# A lower bound from sets of anticommuting Pauli strings: 4 electrons in 3 orbitals of cyclopropenone with its C2–C4 bond stretched to 2.20 Å

Cyclopropenone (C₃H₂O, SMILES O=C1C=C1, with its heavy atoms numbered from the left), with its C2–C4 bond stretched from 1.43 to 2.20 Å. Bond lengths in Å: C2–C3 1.34; C3–C4 1.40. We keep 4 electrons in 3 localized RHF/6-31G orbitals, and freeze the other 24. Filled in the mean field: 1 = π(C2–C3–C4), 2 = sp(C4). Empty: 3 = π*(C3–C4). Only the repulsion integrals that round to at least 20 millihartree in size are kept, and the mean field of the others is included in h.

H = Σ h_pq E_pq + ½ Σ (pq|rs) (E_pq E_rs − δ_qr E_ps), where E_pq = a†_p↑ a_q↑ + a†_p↓ a_q↓. It is defined by these rounded integrals, in units of 10 millihartree, with h_pq = h_qp and (pq|rs) = (qp|rs) = (rs|pq). Any others are zero.
h11 = −150, h22 = −163, h33 = −140, h13 = 10
(11|11) = 44, (11|22) = 30, (11|33) = 36, (22|22) = 63, (22|33) = 50, (33|33) = 55
(13|13) = 7, (23|23) = 6
(11|13) = 5, (22|13) = −9, (33|13) = −8
(12|23) = −2

Proved bounds are rounded outwards, and the gaps between them come from the printed numbers. Means, estimates and other approximate numbers below are rounded one at a time, so a list of them can miss its exact total in the last digit, and one that shows as zero may just be small. The bounds and gains that are used to compare choices come from unrounded coefficients, so a proof with rounded ones can differ from them. Choices that are combined are tuned again together, so their gains do not simply add.

The aim is to bound the lowest energy E with two up and two down electrons from below, mainly by using which terms of H anticommute.

## Pauli strings

Give each spin orbital a qubit, and write a string as its 3 up qubits, a dot and its 3 down qubits. The Jordan–Wigner mapping turns an occupation into (1 − Z)/2, and a hop a†_p a_q + a†_q a_p into (XZ…ZX + YZ…ZY)/2, running from p to q. With fixed numbers of up and down electrons, exchanging X and Y in a half that has an even number of each, as all of ours do, leaves a string's mean unchanged, and so does exchanging the two halves, in a ground state that is even or odd under reversing all spins. So we may add up the coefficients of such equivalent strings, and later use whichever of them is convenient. Then E is the mean, in that ground state, of
−303 + 65.5 ZII·III + 54.5 IZI·III + 33 IIZ·III + 15 ZZI·III + 14.5 ZIZ·III + 11 ZII·ZII + 15 ZII·IZI + 18 ZII·IIZ + 22 IZZ·III + 15.75 IZI·IZI + 25 IZI·IIZ + 13.75 IIZ·IIZ + 7 XIX·III + XZX·III − 5 XZX·ZII + 9 XZX·IZI + 8 XZX·IIZ − 4 XXI·IXX + 7 XZX·XZX + 6 IXX·IXX

Each string P has P² = 1, so 1 ± P = (1 ± P)²/2 is a square. Bounding every string by itself gives E ≥ −303 − 350 = −653.

## A trial state

H is small enough to diagonalize numerically, so we use the ground state and its energy to choose a short trial state, allowing up to nine configurations and 36 determinants in all. For an upper bound, mix these configurations, where |220⟩ means a†_1↑ a†_1↓ a†_2↑ a†_2↓ acting on the vacuum, and so on:
φ1 = |220⟩
φ2 = |202⟩
φ3 = |022⟩
The determinant |220⟩ has the energy −2·150 − 2·163 + 44 + 63 + 4·30 = −399. By the Slater–Condon rules, the lower triangle of ⟨φi|H + 399|φj⟩ is
φ1: 0
φ2: 6, 48
φ3: 7, 0, 99
Take ψ = 50 φ1 − 6 φ2 − 3 φ3. Then ⟨ψ|H + 399|ψ⟩ = −3081 and ⟨ψ|ψ⟩ = 2545, so E ≤ −399 − 3081/2545 ≤ −400.21.

## Using the numbers of electrons

A term c P wastes |c| + c ⟨P⟩, which we work out, like the later slacks and sums of squares, from unrounded means. In ψ, the strings with only Z waste about 208.0, and the others waste 44.8. But the numbers of electrons are fixed, so
M↑ = 1 + ZII·III + IZI·III + IIZ·III
is zero. So we can add ½ (M B + B M) for any B, which is the product M B without the pairs of strings that anticommute. Each string in B adds its coefficient to all its products with a single Z, so it can reduce several of them at once. We can also subtract a product (1 ± P)(1 ± P′) of commuting strings, which is a square, and wastes little if one factor nearly vanishes in ψ. We let B have a constant, each single Z and each hop with a nonzero (pq|rr), and allow every product in which P and P′ are single Z, or are ZZ that share a Z. We expect good multiples to cancel the strings whose signs are wrong for ψ, and to leave large ones with the right sign, as the next step will need those. To find the multiples, we don't use ψ, but look ahead, and tune them for a high bound together with sets of anticommuting strings of any size, with a small penalty on the products. We keep those multiples throughout, though others may suit single strings or pairs better. With multiples that were tuned numerically, together with anticommuting sets, adding
M↑ (−28.25 − 7.25 ZII·III − 10.5 IZI·III − 7.25 IIZ·III − 8.75 III·ZII − 15.75 III·IZI − 9.25 III·IIZ − 4.25 III·XZX)
and subtracting
2.25(1 + ZII·III)(1 + III·ZII) + 4.5(1 − IIZ·III)(1 − III·IIZ)
leaves the constant −363 and these strings.

| string | coefficient | mean in ψ |
| --- | --- | --- |
| ZII·III | 16.75 | −0.99 |
| IIZ·III | −2.75 | 0.96 |
| ZZI·III | −2.75 | 0.96 |
| ZII·IZI | −9.5 | 0.96 |
| IZZ·III | 4.25 | −0.99 |
| XIX·III | 7 | 0.00 |
| XZX·III | −3.25 | 0.00 |
| XZX·ZII | −9.25 | 0.00 |
| XZX·IZI | 4.75 | 0.00 |
| XZX·IIZ | 3.75 | 0.00 |
| XXI·IXX | −4 | 0.00 |
| XZX·XZX | 7 | −0.12 |
| IXX·IXX | 6 | −0.24 |

The products waste about 0.4. Now the strings with only Z waste about 0.7 and the others 42.8, and bounding each by itself gives E ≥ −363 − 81 = −444.

## Pairs of anticommuting strings

Two strings anticommute when the number of places at which they have different letters, neither of them I, is odd. If all the strings in A = Σ c P anticommute with each other, their cross terms cancel and A² = Σ c². So for any r ≥ √(Σ c²), r + A ≥ (r + A)²/2r ≥ 0, and the whole set costs r in place of Σ |c|. We take r to be that root, rounded up. A small term x that joins a large term z then adds only about x²/2z. So we expect a string whose mean is small to do best with a partner that is large and already has the right sign. A large string can be divided among several sets, and it is best divided in proportion to the sizes of its partners.

Searching numerically through the 60 inequivalent pairs for the best bound, and then dropping any that add little, gives these.

| set | r | slack in ψ |
| --- | --- | --- |
| 5.1 ZII·III + 4 XIX·III | 6.49 | 1.43 |
| 11.65 ZII·III − 9.25 XZX·ZII | 14.88 | 3.31 |
| 4.25 IZZ·III + 4.75 XZX·IZI | 6.38 | 2.16 |
| 3 XIX·III + 3.75 IIZ·XZX | 4.81 | 4.81 |
| −3.25 XZX·III − 2.2 XXI·IXX | 3.93 | 3.93 |
| −6.6 ZII·IZI + 7 XZX·XZX | 9.63 | 2.44 |
| −2.75 IIZ·III − 1.8 IYY·XXI | 3.29 | 0.64 |
| −2.75 ZZI·III + 2.9 IYY·IYY | 4 | 0.66 |
| −2.9 ZII·IZI + 3.1 IYY·IYY | 4.25 | 0.72 |

Hence E ≥ −363 − 6.49 − 14.88 − 6.38 − 4.81 − 3.93 − 9.63 − 3.29 − 4 − 4.25 = −420.66.

## Larger sets

The same square shows that the means of anticommuting strings obey the uncertainty relation Σ ⟨P⟩² ≤ 1. The bound above, with its best shares, would be reached if each string had the mean −c/r of its set, or ±1 outside any set. A larger set can help only if those means break the relation. Repeat the numerical search, with sets of any size. Its result includes six larger sets. The table has the three with the largest r, and for comparison four random sets, cut to their three largest strings. The last column is what each would add alone to the pairs' bound (computed, not proved).

| source | strings | means that reach the bound | their sum of squares | the same sum in ψ | gain |
| --- | --- | --- | --- | --- | --- |
| the search | ZII·IZI, XZX·ZII, XZX·XZX, IYY·XXI, IXX·IYY | 0.69, 0.62, −0.73, 0.55, −0.73 | 2.22 | 1.00 | 4.8 |
| the search | ZII·III, XIX·III, YYI·IXX | −0.78, −0.62, 0.55 | 1.31 | 0.99 | 0.6 |
| the search | ZII·III, XZX·IZI, YYI·IXX | −0.78, −0.75, 0.55 | 1.48 | 0.99 | 0.4 |
| random | ZII·IZI, XIX·III, IYY·IYY | 0.69, −0.62, −0.73 | 1.39 | 0.99 | 0.9 |
| random | XIX·III, ZII·XZX, IYY·IXX | −0.62, 0.62, −0.73 | 1.30 | 0.06 | 0.2 |
| random | XZX·ZII, IZI·XZX, IXX·IYY | 0.62, −0.75, −0.73 | 1.47 | 0.06 | 0.5 |
| random | ZII·XZX, XXI·IYY, IXX·XXI | 0.62, 0.55, 0.55 | 1.00 | 0.00 | 0.0 |

In full, that search gives these sets.

| set | r | slack in ψ |
| --- | --- | --- |
| 4.25 IZZ·III − 3.25 XZX·III − 0.4 XXI·IXX | 5.37 | 1.15 |
| 9.95 ZII·III + 7 XIX·III − YYI·IXX | 12.21 | 2.33 |
| 6.8 ZII·III + 4.75 XZX·IZI − 0.7 YYI·IXX | 8.33 | 1.58 |
| −9.5 ZII·IZI − 9.25 XZX·ZII + 4.6 XZX·XZX − 1.3 IYY·XXI + 4 IXX·IYY | 14.66 | 4.01 |
| −2.75 IIZ·III + 1.9 XZX·IIZ + 1.2 XZX·XZX − 0.3 IXX·YYI + IYY·IXX | 3.71 | 0.68 |
| −2.75 ZZI·III + 1.85 XZX·IIZ + 1.2 XZX·XZX − 0.3 IXX·YYI + IYY·IXX | 3.68 | 0.65 |

Hence E ≥ −363 − 5.37 − 12.21 − 8.33 − 14.66 − 3.71 − 3.68 = −410.96.

## Result

So −410.96 ≤ E ≤ −400.21 is proved for this Hamiltonian. The window is 10.75 wide (about 108 millihartree). Diagonalizing in floating point gives E ≈ −400.22, which isn't part of the proof.

# The same method for 4 electrons in 4 orbitals of MgSi²⁺ at 3.65 Å

MgSi²⁺, with its nuclei 3.65 Å apart along z. We keep 4 electrons in 4 atom-centred combinations of RHF/cc-pVDZ orbitals, and freeze the other 20. They are 1 = s(Si), 2 = s(Mg), 3 = p(Si→Mg), 4 = py(Mg). Only the Coulomb integrals (pp|qq) and the larger exchange integrals (pq|pq) are kept, and the mean field of the others is included in h.

H = Σ h_pq E_pq + ½ Σ (pq|rs) (E_pq E_rs − δ_qr E_ps), where E_pq = a†_p↑ a_q↑ + a†_p↓ a_q↓. It is defined by these rounded integrals, in units of 5 millihartree, with h_pq = h_qp and (pq|rs) = (qp|rs) = (rs|pq). Any others are zero.
h11 = −381, h22 = −237, h33 = −318, h44 = −181, h12 = −10, h13 = −10, h23 = −11
(11|11) = 88, (11|22) = 33, (11|33) = 77, (11|44) = 26, (22|22) = 65, (22|33) = 38, (22|44) = 51, (33|33) = 79, (33|44) = 29, (44|44) = 51
(13|13) = 16, (24|24) = 10

The aim is to bound the lowest energy E with two up and two down electrons from below, mainly by using which terms of H anticommute.

## Pauli strings

Give each spin orbital a qubit, and write a string as its 4 up qubits, a dot and its 4 down qubits. With fixed numbers of up and down electrons, exchanging X and Y in a half that has an even number of each, as all of ours do, leaves a string's mean unchanged, and so does exchanging the two halves, in a ground state that is even or odd under reversing all spins. So we may add up the coefficients of such equivalent strings, and later use whichever of them is convenient. Then E is the mean, in that ground state, of
−805.25 + 209 ZIII·IIII + 87.5 IZII·IIII + 142.5 IIZI·IIII + 54.5 IIIZ·IIII + 16.5 ZZII·IIII + 30.5 ZIZI·IIII + 13 ZIIZ·IIII + 22 ZIII·ZIII + 16.5 ZIII·IZII + 38.5 ZIII·IIZI + 13 ZIII·IIIZ + 19 IZZI·IIII + 20.5 IZIZ·IIII + 16.25 IZII·IZII + 19 IZII·IIZI + 25.5 IZII·IIIZ + 14.5 IIZZ·IIII + 19.75 IIZI·IIZI + 14.5 IIZI·IIIZ + 12.75 IIIZ·IIIZ − 20 XXII·IIII − 20 XZXI·IIII − 22 IXXI·IIII + 16 XZXI·XZXI + 10 IXZX·IXZX

Bounding every string by itself gives E ≥ −805.25 − 893.25 = −1698.5.

## A trial state

H is small enough to diagonalize numerically, so we use the ground state and its energy to choose a short trial state, allowing up to nine configurations and 36 determinants in all. For an upper bound, mix these configurations, where |2↑↓0⟩ means a†_1↑ a†_1↓ a†_2↑ a†_3↓ acting on the vacuum, and so on:
φ1 = |2↑↓0⟩ − |2↓↑0⟩
φ2 = |2020⟩
φ3 = |2200⟩
φ4 = |↑↓20⟩ − |↓↑20⟩
φ5 = |0220⟩
The determinant |2↑↓0⟩ has the energy −2·381 − 237 − 318 + 88 + 2·33 + 2·77 + 38 − 16 = −987. By the Slater–Condon rules, the lower triangle of ⟨φi|H + 987|φj⟩ is
φ1: 0
φ2: −22, 32
φ3: −22, 0, 36
φ4: 20, −20, 0, 118
φ5: 0, 0, 16, −20, 173
Take ψ = 20 φ1 + 9 φ2 + 10 φ3 − 2 φ4 − φ5. Then ⟨ψ|H + 987|ψ⟩ = −11163 and ⟨ψ|ψ⟩ = 990, so E ≤ −987 − 11163/990 ≤ −998.27.

## Using the numbers of electrons

A term c P wastes |c| + c ⟨P⟩, which we work out, like the later slacks and sums of squares, from unrounded means. In ψ, the strings with only Z waste about 630.4, and the others waste 69.8. But the numbers of electrons are fixed, so
M↑ = ZIII·IIII + IZII·IIII + IIZI·IIII + IIIZ·IIII
is zero. So we can add ½ (M B + B M) for any B, which is the product M B without the pairs of strings that anticommute. With multiples that were tuned numerically, together with anticommuting sets, adding
M↑ (−91 − 4 ZIII·IIII − 12.5 IZII·IIII − 6.5 IIZI·IIII − 8 IIIZ·IIII − 3.5 IIII·ZIII − 16 IIII·IZII − 19 IIII·IIZI − 9.5 IIII·IIIZ)
and subtracting
20(1 + ZIII·IIII)(1 + IIZI·IIII) + 18.5(1 + ZIII·IIII)(1 + IIII·ZIII) + 2.75(1 + ZIII·IIII)(1 − IIII·IZII) + 16(1 + ZIII·IIII)(1 + IIII·IIZI) + 0.25(1 − IZII·IIII)(1 − IIII·IZII) + 0.75(1 + IIZI·IIII)(1 + IIII·IIZI) + 14.25(1 + IIZI·IIII)(1 − IIII·IIIZ) + 3.25(1 − IIIZ·IIII)(1 − IIII·IIIZ)
leaves the constant −912 and these strings.

| string | coefficient | mean in ψ |
| --- | --- | --- |
| ZIII·IIII | 42.25 | −0.99 |
| IZII·IIII | −0.25 | −0.02 |
| IIZI·IIII | −0.25 | 0.01 |
| IIIZ·IIII | −15.75 | 1.00 |
| ZIIZ·IIII | 1 | −0.99 |
| ZIII·IZII | −0.25 | 0.03 |
| IZII·IIZI | −16 | 0.63 |
| IIZI·IIIZ | 0.25 | 0.01 |
| XXII·IIII | −20 | −0.03 |
| XZXI·IIII | −20 | 0.08 |
| IXXI·IIII | −22 | 0.77 |
| XZXI·XZXI | 16 | −0.02 |
| IXZX·IXZX | 10 | 0.00 |

The products waste about 0.5. Now the strings with only Z waste about 7.4 and the others 69.8, and bounding each by itself gives E ≥ −912 − 164 = −1076.

## Pairs of anticommuting strings

Searching numerically through the 35 inequivalent pairs for the best bound, and then dropping any that add little, gives these.

| set | r | slack in ψ |
| --- | --- | --- |
| 17.85 ZIII·IIII − 20 XXII·IIII | 26.81 | 9.79 |
| 10.1 ZIII·IIII − 11.3 XZXI·IIII | 15.16 | 4.25 |
| −8.7 XZXI·IIII − 7.7 IXXI·IIII | 11.62 | 5.01 |
| −16 IZII·IIZI − 14.3 IYYI·IIII | 21.46 | 0.46 |
| 14.3 ZIII·IIII + 16 XZXI·XZXI | 21.46 | 6.98 |
| −15.75 IIIZ·IIII + 10 IXZX·IXZX | 18.66 | 2.91 |

That leaves, outside any set,
−0.25 IZII·IIII − 0.25 IIZI·IIII + ZIIZ·IIII − 0.25 ZIII·IZII + 0.25 IIZI·IIIZ
whose sizes add up to 2, with a slack of about 1.01 in ψ.
Hence E ≥ −912 − 26.81 − 15.16 − 11.62 − 21.46 − 21.46 − 18.66 − 2 = −1029.17.

## Larger sets

Repeat the numerical search, with sets of any size. Its result includes four larger sets. The table has the three with the largest r, and for comparison four random sets, cut to their three largest strings. The last column is what each would add alone to the pairs' bound (computed, not proved).

| source | strings | means that reach the bound | their sum of squares | the same sum in ψ | gain |
| --- | --- | --- | --- | --- | --- |
| the search | ZIII·IIII, XXII·IIII, XZXI·XZXI | −0.67, 0.75, −0.75 | 1.56 | 0.98 | 7.5 |
| the search | IZII·IIZI, IIII·XZXI, IIII·IXXI | 0.75, 0.75, 0.67 | 1.56 | 0.99 | 7.2 |
| the search | ZIII·IIII, XXII·IIII, XZXI·IIII | −0.67, 0.75, 0.75 | 1.56 | 0.99 | 8.1 |
| random | IIZI·IIII, XZXI·IIII, IXXI·IIII | 1.00, 0.75, 0.67 | 2.00 | 0.60 | 0.2 |
| random | ZIIZ·IIII, XXII·IIII, XZXI·IIII | −1.00, 0.75, 0.75 | 2.11 | 0.99 | 1.1 |
| random | ZIII·IZII, IIII·IXXI, XZXI·XZXI | 1.00, 0.67, −0.75 | 2.00 | 0.59 | 0.2 |
| random | IZII·IIZI, IIII·IXXI, IXZX·IXZX | 0.75, 0.67, −0.54 | 1.29 | 0.98 | 1.6 |

In full, that search gives these sets.

| set | r | slack in ψ |
| --- | --- | --- |
| 15.8 ZIII·IIII − 6.3 XXII·IIII − 9.6 XZXI·IIII | 19.54 | 3.33 |
| −10.9 IZII·IIZI − 10.4 IIII·XZXI − 14.9 IIII·IXXI | 21.19 | 2.08 |
| 26.45 ZIII·IIII − 10.5 XXII·IIII + 16 XZXI·XZXI | 32.65 | 6.48 |
| −15.75 IIIZ·IIII + 6.3 IXZX·IXZX | 16.97 | 1.22 |
| −5.1 IZII·IIZI − 3.2 XXII·IIII − 7.1 IYYI·IIII + 3.7 IYZY·IXZX | 10.02 | 1.48 |

That leaves, outside any set,
−0.25 IZII·IIII − 0.25 IIZI·IIII + ZIIZ·IIII − 0.25 ZIII·IZII + 0.25 IIZI·IIIZ
whose sizes add up to 2, with a slack of about 1.01 in ψ.
Hence E ≥ −912 − 19.54 − 21.19 − 32.65 − 16.97 − 10.02 − 2 = −1014.37.

## Result

So −1014.37 ≤ E ≤ −998.27 is proved for this Hamiltonian. The window is 16.10 wide (about 81 millihartree). Diagonalizing in floating point gives E ≈ −998.54, which isn't part of the proof.

# The same method for the π electrons of cyclopropenone

Cyclopropenone (C₃H₂O, SMILES O=C1C=C1, with its heavy atoms numbered from the left). Bond lengths in Å: O–C2 1.19; C2–C3, C2–C4 1.43; C3–C4 1.35. We keep 4 electrons in 4 atom-centred combinations of RHF/6-31G* orbitals, and freeze the other 24. They are 1 = p(O), 2 = p(C2), 3 = p(C3), 4 = p(C4). Only the Coulomb integrals (pp|qq) are kept, and the mean field of the others is included in h.

H = Σ h_pq E_pq + ½ Σ (pq|rs) (E_pq E_rs − δ_qr E_ps), where E_pq = a†_p↑ a_q↑ + a†_p↓ a_q↓. It is defined by these rounded integrals, in units of 10 millihartree, with h_pq = h_qp and (pq|rs) = (qp|rs) = (rs|pq). Any others are zero.
h11 = −156, h22 = −143, h33 = −119, h44 = −119, h12 = −18, h13 = 3, h14 = 3, h23 = −12, h24 = −12, h34 = −13
(11|11) = 81, (11|22) = 39, (11|33) = 20, (11|44) = 20, (22|22) = 66, (22|33) = 32, (22|44) = 32, (33|33) = 63, (33|44) = 33, (44|44) = 63

The aim is to bound the lowest energy E with two up and two down electrons from below, mainly by using which terms of H anticommute.

## Pauli strings

Give each spin orbital a qubit, and write a string as its 4 up qubits, a dot and its 4 down qubits. With fixed numbers of up and down electrons, exchanging X and Y in a half that has an even number of each, as all of ours do, leaves a string's mean unchanged, and so does exchanging the two halves, in a ground state that is even or odd under reversing all spins. So we may add up the coefficients of such equivalent strings, and later use whichever of them is convenient. Then E is the mean, in that ground state, of
−292.75 + 36.5 ZIII·IIII + 7 IZII·IIII + 2.5 IIZI·IIII + 2.5 IIIZ·IIII + 19.5 ZZII·IIII + 10 ZIZI·IIII + 10 ZIIZ·IIII + 20.25 ZIII·ZIII + 19.5 ZIII·IZII + 10 ZIII·IIZI + 10 ZIII·IIIZ + 16 IZZI·IIII + 16 IZIZ·IIII + 16.5 IZII·IZII + 16 IZII·IIZI + 16 IZII·IIIZ + 16.5 IIZZ·IIII + 15.75 IIZI·IIZI + 16.5 IIZI·IIIZ + 15.75 IIIZ·IIIZ − 36 XXII·IIII + 6 XZXI·IIII + 6 XZZX·IIII − 24 IXXI·IIII − 24 IXZX·IIII − 26 IIXX·IIII

Bounding every string by itself gives E ≥ −292.75 − 414.75 = −707.5.

## A trial state

H is small enough to diagonalize numerically, so we use the ground state and its energy to choose a short trial state, allowing up to nine configurations and 36 determinants in all. For an upper bound, mix these configurations, where |20↑↓⟩ means a†_1↑ a†_1↓ a†_3↑ a†_4↓ acting on the vacuum, and so on:
φ1 = |↑↓↑↓⟩ − |↑↓↓↑⟩ − |↓↑↑↓⟩ + |↓↑↓↑⟩
φ2 = |20↑↓⟩ − |20↓↑⟩
φ3 = |↑↓20⟩ − |↓↑20⟩ + |↑↓02⟩ − |↓↑02⟩
φ4 = |2020⟩ + |2002⟩
φ5 = |2↑↓0⟩ − |2↓↑0⟩ + |2↑0↓⟩ − |2↓0↑⟩
φ6 = |↑2↓0⟩ − |↓2↑0⟩ + |↑20↓⟩ − |↓20↑⟩
φ7 = |02↑↓⟩ − |02↓↑⟩
φ8 = |0220⟩ + |0202⟩
φ9 = |2200⟩
The determinant |↑↓↑↓⟩ has the energy −156 − 143 − 119 − 119 + 39 + 20 + 20 + 32 + 32 + 33 = −361. By the Slater–Condon rules, the lower triangle of ⟨φi|H + 361|φj⟩ is
φ1: 0
φ2: −72, 10
φ3: −104, 0, 120
φ4: 0, −52, −72, 70
φ5: −12, −48, −12, −48, 20
φ6: 48, 0, 48, 0, 72, 60
φ7: −72, 0, 0, 0, 0, 12, 128
φ8: 0, 0, −72, 0, 0, 12, −52, 188
φ9: 0, 0, 0, 0, −48, 12, 0, 0, 66
Take ψ = 16 φ1 + 20 φ2 + 10 φ3 + 13 φ4 + 12 φ5 − 8 φ6 + 6 φ7 + 4 φ8 + 5 φ9. Then ⟨ψ|H + 361|ψ⟩ = −191320 and ⟨ψ|ψ⟩ = 3523, so E ≤ −361 − 191320/3523 ≤ −415.30.

## Using the numbers of electrons

A term c P wastes |c| + c ⟨P⟩, which we work out, like the later slacks and sums of squares, from unrounded means. In ψ, the strings with only Z waste about 240.0, because they can't all take their best signs at once, and the others waste 52.2. But the numbers of electrons are fixed, so
M↑ = ZIII·IIII + IZII·IIII + IIZI·IIII + IIIZ·IIII
is zero. So we can add ½ (M B + B M) for any B, which is the product M B without the pairs of strings that anticommute. With multiples that were tuned numerically, together with anticommuting sets, adding
M↑ (−2.5 − 2.75 ZIII·IIII − 8.75 IZII·IIII − 7.25 IIZI·IIII − 7.25 IIIZ·IIII − 2.75 IIII·ZIII − 8.75 IIII·IZII − 7.25 IIII·IIZI − 7.25 IIII·IIIZ)
and subtracting
4.5(1 + ZIII·IIII)(1 + IZII·IIII) + 14.5(1 + ZIII·IIII)(1 + IIII·ZIII) + 2.75(1 + ZZII·IIII)(1 + ZIII·ZIII) + 0.5(1 + ZZII·IIII)(1 + ZIII·IZII) + (1 + IIZZ·IIII)(1 + IIZI·IIZI) + (1 + IIZZ·IIII)(1 + IIZI·IIIZ)
leaves the constant −343 and these strings.

| string | coefficient | mean in ψ |
| --- | --- | --- |
| ZIII·IIII | 0.5 | −0.46 |
| ZZII·IIII | 0.25 | −0.75 |
| ZIII·ZIII | 0.25 | 0.05 |
| ZIII·IZII | 4.75 | 0.06 |
| IZII·IZII | 7.25 | −0.14 |
| IIZI·IIZI | 7.5 | −0.31 |
| IIIZ·IIIZ | 7.5 | −0.31 |
| XXII·IIII | −36 | 0.77 |
| XZXI·IIII | 6 | −0.25 |
| XZZX·IIII | 6 | −0.25 |
| IXXI·IIII | −24 | 0.38 |
| IXZX·IIII | −24 | 0.38 |
| IIXX·IIII | −26 | 0.80 |

The products waste about 3.3. Now the strings with only Z waste about 22.2 and the others 52.2, and bounding each by itself gives E ≥ −343 − 150 = −493.

## Pairs of anticommuting strings

Searching numerically through the 36 inequivalent pairs for the best bound, and then dropping any that add little, gives these.

| set | r | slack in ψ |
| --- | --- | --- |
| −6.8 XXII·IIII + 6 XZXI·IIII | 9.07 | 2.33 |
| −6.8 XXII·IIII + 6 XZZX·IIII | 9.07 | 2.33 |
| 7.25 IZII·IZII − 8.5 IYZY·IIII | 11.18 | 6.99 |
| 7.5 IIIZ·IIIZ − 6.4 IIXX·IIII | 9.86 | 2.37 |
| −15.5 IXZX·IIII − 13.2 IIXX·IIII | 20.36 | 3.91 |
| 7.5 IIZI·IIZI − 6.4 IIYY·IIII | 9.86 | 2.37 |
| 4.75 ZIII·IZII − 4.2 IIII·IYYI | 6.35 | 5.05 |
| −22.4 IIII·XXII − 19.8 IIII·IYYI | 29.9 | 5.09 |

That leaves, outside any set,
0.5 ZIII·IIII + 0.25 ZZII·IIII + 0.25 ZIII·ZIII
whose sizes add up to 1, with a slack of about 0.59 in ψ.
Hence E ≥ −343 − 9.07 − 9.07 − 11.18 − 9.86 − 20.36 − 9.86 − 6.35 − 29.9 − 1 = −449.65.

## Larger sets

Repeat the numerical search, with sets of any size. Its result includes four larger sets. The table has the three with the largest r, and for comparison four random sets, cut to their three largest strings. The last column is what each would add alone to the pairs' bound (computed, not proved).

| source | strings | means that reach the bound | their sum of squares | the same sum in ψ | gain |
| --- | --- | --- | --- | --- | --- |
| the search | IZII·IZII, XXII·IIII, IYYI·IIII, IYZY·IIII | −0.65, 0.75, 0.66, 0.76 | 2.00 | 0.90 | 12.7 |
| the search | ZIII·IZII, IIII·XXII, IIII·IYYI, IIII·IYZY | −0.75, 0.75, 0.66, 0.76 | 2.14 | 0.89 | 10.8 |
| the search | IIIZ·IIIZ, XZZX·IIII, IXZX·IIII, IIXX·IIII | −0.76, −0.66, 0.76, 0.65 | 2.02 | 0.95 | 7.5 |
| random | ZZII·IIII, XZXI·IIII, XZZX·IIII | −1.00, −0.66, −0.66 | 1.88 | 0.68 | 0.2 |
| random | ZZII·IIII, XZZX·IIII, IXZX·IIII | −1.00, −0.66, 0.76 | 2.02 | 0.76 | 0.2 |
| random | IIZI·IIZI, IXXI·IIII, IIYY·IIII | −0.76, 0.66, 0.65 | 1.44 | 0.89 | 2.2 |
| random | XXII·IIII, XZXI·IIII, XZZX·IIII | 0.75, −0.66, −0.66 | 1.44 | 0.72 | 2.3 |

In full, that search gives these sets.

| set | r | slack in ψ |
| --- | --- | --- |
| 7.25 IZII·IZII − 21.7 XXII·IIII − 10.5 IYYI·IIII − 10.5 IYZY·IIII | 27.28 | 1.58 |
| 7.5 IIIZ·IIIZ + 6 XZZX·IIII − 6.7 IXZX·IIII − 13 IIXX·IIII | 17.5 | 0.71 |
| 7.5 IIZI·IIZI + 6 XZXI·IIII − 6.7 IXXI·IIII − 13 IIYY·IIII | 17.5 | 0.71 |
| 4.75 ZIII·IZII − 14.3 IIII·XXII − 6.8 IIII·IYYI − 6.8 IIII·IYZY | 17.88 | 1.96 |

That leaves, outside any set,
0.5 ZIII·IIII + 0.25 ZZII·IIII + 0.25 ZIII·ZIII
whose sizes add up to 1, with a slack of about 0.59 in ψ.
Hence E ≥ −343 − 27.28 − 17.5 − 17.5 − 17.88 − 1 = −424.16.

## Result

So −424.16 ≤ E ≤ −415.30 is proved for this Hamiltonian. The window is 8.86 wide (about 89 millihartree). Diagonalizing in floating point gives E ≈ −415.37, which isn't part of the proof.